Casimir inequalities for a spin-(1, ½, ½) Heisenberg strip with three sites, one triangle and one square per cell

Each cell n ∈ ℤ has spins aₙ, bₙ and cₙ of lengths 1, ½ and ½ (ħ = 1), and

H = Σₙ [aₙ·bₙ + 2 (aₙ·cₙ + bₙ·cₙ₊₁) + aₙ·bₙ₊₁ + bₙ·bₙ₊₁ + cₙ·aₙ₊₂].

Bound the ground-state energy per cell, e, in exact rationals by adding angular momenta.

Bounds and percentage ranges are rounded outwards (lower ends down, upper ends up), but a fraction's decimal after ≈ is rounded to the nearest. The gap and percentages come from the printed bounds.

Averaged over n, let x = ⟨aₙ·bₙ⟩, y = ⟨aₙ·cₙ⟩, z = ⟨aₙ·bₙ₊₁⟩, u = ⟨bₙ·bₙ₊₁⟩, v = ⟨bₙ·cₙ₊₁⟩ and w = ⟨cₙ·aₙ₊₂⟩, so that e = x + 2y + z + u + 2v + w. A block here is two groups of spins, with one coupling inside each and one between them. The pairs in a group of total length A add up to [A(A + 1) − Σs(s + 1)]/2, and groups of lengths A ≥ B have a scalar product in [−B(A + 1), AB]. A block's lowest level is a linear inequality on the means, and a linear program combines these.

Single bonds give x ≥ −1, y ≥ −1, z ≥ −1, u ≥ −3/4, v ≥ −3/4 and w ≥ −1, so e ≥ −1 − 2 − 1 − 3/4 − 3/2 − 1 = −29/4 = −7.25.

Blocks of three spins:
- With b₁ + b₂ of length 0 or 1, a₁·(b₁ + b₂) + 2 b₁·b₂ is at least 0 − 3/2 = −3/2 or −2 + 1/2 = −3/2, so x + z + 2u ≥ −3/2 (the last optimum had −7/2).
- b₁·(a₁ + c₂) ≥ −½×(3/2 + 1), so x + v ≥ −5/4 (was −7/4).
- c₂·(b₁ + a₂) ≥ −½×(3/2 + 1), so y + v ≥ −5/4 (was −7/4).
- c₁·(a₁ + a₃) ≥ −½×(2 + 1), so y + w ≥ −3/2 (was −2).
- b₂·(a₁ + c₃) ≥ −½×(3/2 + 1), so z + v ≥ −5/4 (was −7/4).
Then e = (1/2)(x + z + 2u) + (1/2)(x + v) + (y + v) + (y + w) + (1/2)(z + v) ≥ −3/4 − 5/8 − 5/4 − 3/2 − 5/8 = −19/4 = −4.75. An optimal point is x = −3/4, y = −3/4, z = −3/4, u = 0, v = −1/2, w = −3/4.

Blocks of four spins:
- b₂·(a₁ + a₂ + c₃) ≥ −½×(5/2 + 1), so x + z + v ≥ −7/4 (was −2).
- c₂·(b₁ + a₂ + a₄) ≥ −½×(5/2 + 1), so y + v + w ≥ −7/4 (was −2).
Then e = (1/2)(x + z + 2u) + (1/2)(x + z + v) + (y + v) + (1/2)(y + v + w) + (1/2)(y + w) ≥ −3/4 − 7/8 − 5/4 − 7/8 − 3/4 = −9/2 = −4.5. An optimal point is x = −7/8, y = −1, z = −5/8, u = 0, v = −1/4, w = −1/2. Such blocks of five or six gain nothing in x, y, z, u, v and w alone.

Bring in the uncoupled p = ⟨bₙ·aₙ₊₁⟩ and q = ⟨cₙ·bₙ₊₁⟩, which must cancel in the end:
- With a₁ + b₂ of length ½ or 3/2, (a₁ + b₂)·(b₁ + c₁) + a₁·b₂ is at least −1 − 1 = −2 or −5/2 + 1/2 = −2, so x + y + z + u + q ≥ −2.
- With b₁ + a₂ of length ½ or 3/2, 3 c₂·(b₁ + a₂) + b₁·a₂ is at least −9/4 − 1 = −13/4 or −15/4 + 1/2 = −13/4, so 3y + 3v + p ≥ −13/4.
- With c₁ + a₃ of length ½ or 3/2, −3 b₂·(c₁ + a₃) + c₁·a₃ is at least −3/4 − 1 = −7/4 or −9/4 + 1/2 = −7/4, so w − 3p − 3q ≥ −7/4.
- c₁·b₂ ≤ ½×½, so q ≤ 1/4.
Then e = (1/3)(x + y + z + u + q) + (1/3)(x + z + 2u) + (1/3)(x + z + v) + (11/12)(y + v + w) + (1/4)(3y + 3v + p) + (1/12)(w − 3p − 3q) − (1/12)q ≥ −2/3 − 1/2 − 7/12 − 77/48 − 13/16 − 7/48 − 1/48 = −13/3 ≈ −4.3333. An optimal point is x = −9/16, y = −19/24, z = −41/48, u = −1/24, v = −1/3, w = −5/8, p = 1/8, q = 1/4.

Bring in the uncoupled r = ⟨aₙ·aₙ₊₂⟩ and t = ⟨bₙ·aₙ₊₃⟩, which must cancel in the end:
- With a₁ + b₂ of length ½ or 3/2, 3 b₁·(a₁ + b₂) + a₁·b₂ is at least −9/4 − 1 = −13/4 or −15/4 + 1/2 = −13/4, so 3x + z + 3u ≥ −13/4.
- With b₁ + a₂ + a₄ of length ½, 3/2 or 5/2, 5 c₂·(b₁ + a₂ + a₄) + b₁·a₂ + b₁·a₄ + a₂·a₄ is at least −15/4 − 2 = −23/4, −25/4 − 1/2 = −27/4 or −35/4 + 2 = −27/4, so 5y + 5v + 5w + p + r + t ≥ −27/4.
- With a₁ + b₂ of length ½ or 3/2, −3 a₃·(a₁ + b₂) + 2 a₁·b₂ is at least −3/2 − 2 = −7/2 or −9/2 + 1 = −7/2, so 2z − 3p − 3r ≥ −7/2.
- b₁·a₄ ≤ ½×1, so t ≤ 1/2.
Then e = (3/11)(x + y + z + u + q) + (3/11)(x + z + 2u) + (2/33)(3x + z + 3u) + (3/11)(x + z + v) + (2/11)(5y + 5v + 5w + p + r + t) + (3/11)(3y + 3v + p) + (2/33)(2z − 3p − 3r) + (1/11)(w − 3p − 3q) − (2/11)t ≥ −6/11 − 9/22 − 13/66 − 21/44 − 27/22 − 39/44 − 7/33 − 7/44 − 1/11 = −185/44 ≈ −4.2045. An optimal point is x = −5/6, y = −83/110, z = −1/2, u = −1/12, v = −5/12, w = −49/110, p = 29/110, q = 113/660, r = 94/165, t = 1/2.

All two-group blocks of up to six among nine consecutive spins (ordered a₁, b₁, c₁, a₂, …), with 24 unknowns, give e ≥ −3.8977 from 24 inequalities, a separate certificate that is not printed. The uncoupled p, q, r and t were picked with hindsight, by trying subsets of the means in this program's certificate.

From above, take products of blocks in which two groups at full length are coupled to their least total spin. The projection theorem gives the moments, and a bond between blocks has their product. Periods of 1, 2 and 3 cells were searched.
- Single spins, repeated every two cells: point a₁, b₂, c₂ up and b₁, c₁, a₂ down. Then x = −1/2, y = −1/2, z = 1/2, u = −1/4, v = −1/4 and w = −1/2, so e ≤ −9/4 = −2.25.
- Pairs, repeated every two cells: couple a₁ with c₁ to total spin ½, pointing up, so that ⟨a₁·c₁⟩ = −1, ⟨aᶻ₁⟩ = 2/3 and ⟨cᶻ₁⟩ = −1/6; likewise a₂ with c₂, pointing down; point b₂ up and b₁ down. Then x = −1/3, y = −1, z = 1/3, u = −1/4, v = −1/12 and w = −1/9, so e ≤ −91/36 ≈ −2.5278.
- Up to four spins, repeated every cell: couple a₁ with b₁ + c₁ (spin 1) to a singlet, so that, for example, ⟨a₁·b₁⟩ = −1. Then x = −1, y = −1, z = 0, u = 0, v = 0 and w = 0, so e ≤ −3.

Numerically, locally translation-invariant density matrices on 9 spins certify e ≥ −3.535 (0.5 s for the best cluster tried), and a matrix-product state of bond dimension 32 certifies e ≤ −3.393 (2 s). The gap between the rational bounds −3.8977 (from all two-group blocks) and −3 is 0.898, about 26% of |e| ≈ 3.393. By the numerical bounds, the rational lower bound's own error is 40 to 57% of that gap.

The matrix-product state has x = −0.7657, y = −0.8467, z = 0.2544, u = −0.2222, v = −0.2997, w = −0.3668, p = 0.3972, q = −0.0867, r = 0.5723 and t = 0.2459 (uncertified). Its excess over −185/44 is the sum of each inequality's slack times its multiplier:

inequality | slack | multiplier | product
x + y + z + u + q ≥ −2 | 0.3331 | 3/11 | 0.0908
x + z + 2u ≥ −3/2 | 0.5443 | 3/11 | 0.1484
3x + z + 3u ≥ −13/4 | 0.5407 | 2/33 | 0.0328
x + z + v ≥ −7/4 | 0.9390 | 3/11 | 0.2561
5y + 5v + 5w + p + r + t ≥ −27/4 | 0.3994 | 2/11 | 0.0726
3y + 3v + p ≥ −13/4 | 0.2080 | 3/11 | 0.0567
2z − 3p − 3r ≥ −7/2 | 1.1003 | 2/33 | 0.0667
w − 3p − 3q ≥ −7/4 | 0.4517 | 1/11 | 0.0411
t ≤ 1/2 | 0.2541 | 2/11 | 0.0462

These products, from the rounded means, add up to 0.8114.

With coupling J on the x, z, u and w bonds, e = Jx + 2y + Jz + Ju + 2v + Jw. Keep to coupled pairs. Other blocks then matter too:
- b₂·(a₁ + a₂) ≥ −½×(2 + 1), so x + z ≥ −3/2.

J | optimal x, y, z, u, v, w | e ≥
0 to 2 | −7/8, −1, −5/8, 0, −1/4, −1/2 | −5/2 − 2J
2 to 8 | −5/8, −1/2, −7/8, 0, −1/4, −1 | −3/2 − (5/2)J